Casimir bounds for spins 1/2 on a ring of 16 with third-neighbour bonds

All 16 sites have spin s = 1/2. H = Σ J Sᵢ·Sⱼ over 32 bonds:
J = 4 on 1–4, 1–14, 2–5, 2–15, 3–6, 3–16, 4–7, 5–8, 6–9, 7–10, 8–11, 9–12, 10–13, 11–14, 12–15, 13–16
J = 1 on 1–2, 1–16, 2–3, 3–4, 4–5, 5–6, 6–7, 7–8, 8–9, 9–10, 10–11, 11–12, 12–13, 13–14, 14–15, 15–16
Bound E₀, the lowest of its 65,536 energies, by splitting H into solvable pieces.

Bounds are rounded outwards (lower ones down, upper ones up). Gaps, the slack and its shares come from the printed numbers.

If H is a sum of pieces, E₀ is at least the sum of their lowest eigenvalues. S(A) sums the spins on the sites A, so S(A)² = Σ s(s+1) + 2Σ Sᵢ·Sⱼ. Two such spins of sizes a and b, coupled to c (written a ⊗ b → c), have S(A)·S(B) = [c(c+1) − a(a+1) − b(b+1)]/2. Images are under the 32 symmetries generated by (2 16)(3 15)(4 14)(5 13)(6 12)(7 11)(8 10) and (1 2 3 4 5 6 7 8 9 10 11 12 13 14 15 16).

Minimizing each bond, E₀ ≥ −16×(1/2)×(1/2 + 1) − 16×4×(1/2)×(1/2 + 1) = −60. That would need S₁·S(2,4,14,16) = −4×0.75 = −3, below its minimum −1.5.

A star is a site with some of its neighbours. A linear program shares the couplings among stars:
  0.5 S₁·S(2,4,14) ≥ −0.5×(1/2)×(3/2 + 1) = −0.625 [32 images]
  S₁·S(4,14) ≥ −(1/2)×(1 + 1) = −1 [16 images]
Pairs in several pieces get their full J: 2×0.5 = 1 on 1–2; 2×1 + 4×0.5 = 4 on 1–4 (and pairs equivalent by symmetry). So E₀ ≥ −32×0.625 − 16×1 = −36. Bicliques such as S(1,3)·S(2,4,16) gain nothing.

Any state's mean energy bounds E₀ from above. A collinear state with 2, 4, 6, 8, 10, 12, 14, 16 down satisfies every bond and gives −16×1 − 16×0.25 = −20. In a coupled state Sᵢ acts as gᵢS(A) (projection theorem), with g = 1 at first. Joining A to B adds the energy K times the product S(A)·S(B), where K = Σ J gᵢgⱼ over the bonds between them:
  Align S(1,7) to 1: g = 1/2.
  Align S(6,12) to 1: g = 1/2.
  Align S(8,14) to 1: g = 1/2.
  S(1,7) with S₄, 1 ⊗ 1/2 → 1/2: product (0.75 − 2 − 0.75)/2 = −1, K = 2×4×(1/2) = 4, energy −4; g scales by (2 − 1)/0.75 = 4/3 and −1/3.
  S(1,4,7) with S₁₃, 1/2 ⊗ 1/2 → 1: product (2 − 0.75 − 0.75)/2 = 0.25, K = 0, energy 0; g scales by 1/2 and 1/2.
  S(8,14) with S₁₁, 1 ⊗ 1/2 → 1/2: product (0.75 − 2 − 0.75)/2 = −1, K = 2×4×(1/2) = 4, energy −4; g scales by (2 − 1)/0.75 = 4/3 and −1/3.
  S(1,4,7,13) with S₁₀, 1 ⊗ 1/2 → 1/2: product (0.75 − 2 − 0.75)/2 = −1, K = 4×(1/3) + 4×(1/2) = 10/3, energy −10/3; g scales by (2 − 1)/0.75 = 4/3 and −1/3.
  S₂ with S(8,11,14), 1/2 ⊗ 1/2 → 1: product (2 − 0.75 − 0.75)/2 = 0.25, K = 0, energy 0; g scales by 1/2 and 1/2.
  S(1,4,7,10,13) with S₃, 1/2 ⊗ 1/2 → 1: product (2 − 0.75 − 0.75)/2 = 0.25, K = 1×(−2/9) = −2/9, energy −1/18; g scales by 1/2 and 1/2.
  S(6,12) with S₉, 1 ⊗ 1/2 → 1/2: product (0.75 − 2 − 0.75)/2 = −1, K = 2×4×(1/2) = 4, energy −4; g scales by (2 − 1)/0.75 = 4/3 and −1/3.
  S(1,3,4,7,10,13) with S₁₆, 1 ⊗ 1/2 → 1/2: product (0.75 − 2 − 0.75)/2 = −1, K = 1×(2/9) + 4×(1/2) + 4×(1/3) = 32/9, energy −32/9; g scales by (2 − 1)/0.75 = 4/3 and −1/3.
  S(1,3,4,7,10,13,16) with S₁₅, 1/2 ⊗ 1/2 → 1: product (2 − 0.75 − 0.75)/2 = 0.25, K = 1×(−1/3) = −1/3, energy −1/12; g scales by 1/2 and 1/2.
  S(1,3,4,7,10,13,15,16) with S(6,9,12), 1 ⊗ 1/2 → 1/2: product (0.75 − 2 − 0.75)/2 = −1, K = 4×(1/3)×(2/3) + 1×(4/27)×(2/3) + 1×(−1/3)×(−1/9) + 1×(2/9)×(2/3) + 4×(1/2)×(2/3) = 203/81, energy −203/81; g scales by (2 − 1)/0.75 = 4/3 and −1/3.
  S(1,3,4,6,7,9,10,12,13,15,16) with S₅, 1/2 ⊗ 1/2 → 1: product (2 − 0.75 − 0.75)/2 = 0.25, K = 1×(−8/81) + 1×(−2/9) = −26/81, energy −13/162; g scales by 1/2 and 1/2.
  S(1,3…7,9,10,12,13,15,16) with S(2,8,11,14), 1 ⊗ 1 → 0: product (0 − 2 − 2)/2 = −2, K = 697/243, energy −1394/243.
So E₀ ≤ −3×4 − 10/3 − 1/18 − 32/9 − 1/12 − 203/81 − 13/162 − 1394/243 < −27.350, with S = 0.

method | certified E₀ | relative gap to −30.975
32 bonds | ≥ −60.000 | 94%
+ 176 stars | ≥ −36.000 | 16%
+ 48 bicliques | ≥ −36.000 | 16%
+ mixtures of S(A)², S(B)², S(A)·S(B) on pairs, ≤ 6 connected sites, stars or bicliques (0.1 s) | ≥ −36.000 | 16%
SDP, ⟨O†O⟩ ≥ 0 for O linear in the spins (8 moments, <0.1 s) | ≥ −60.001 | 94%
SDP, O quadratic (220 moments, 0.4 s) | ≥ −31.307 | 1.1%
collinear | ≤ −20.000 | 35%
coupled | ≤ −27.350 | 12%
matrix-product state (70 multiplets kept, S = 0, 1 s) | ≤ −30.975 | 0

Uncertified ⟨Sᵢ·Sⱼ⟩, averaged over images, in the matrix-product state (coupled state in brackets): −0.194 (−0.096) on 1–2, −0.436 (−0.403) on 1–4. The last split's slack, −30.975 + 36 = 5.025, divides among its pieces by how far their means in that state (from unrounded correlations) exceed their minima:
piece | mean | minimum | share with images
0.5 S₁·S(2,4,14) | −0.5325 | −0.625 | 59%
S₁·S(4,14) | −0.871 | −1 | 41%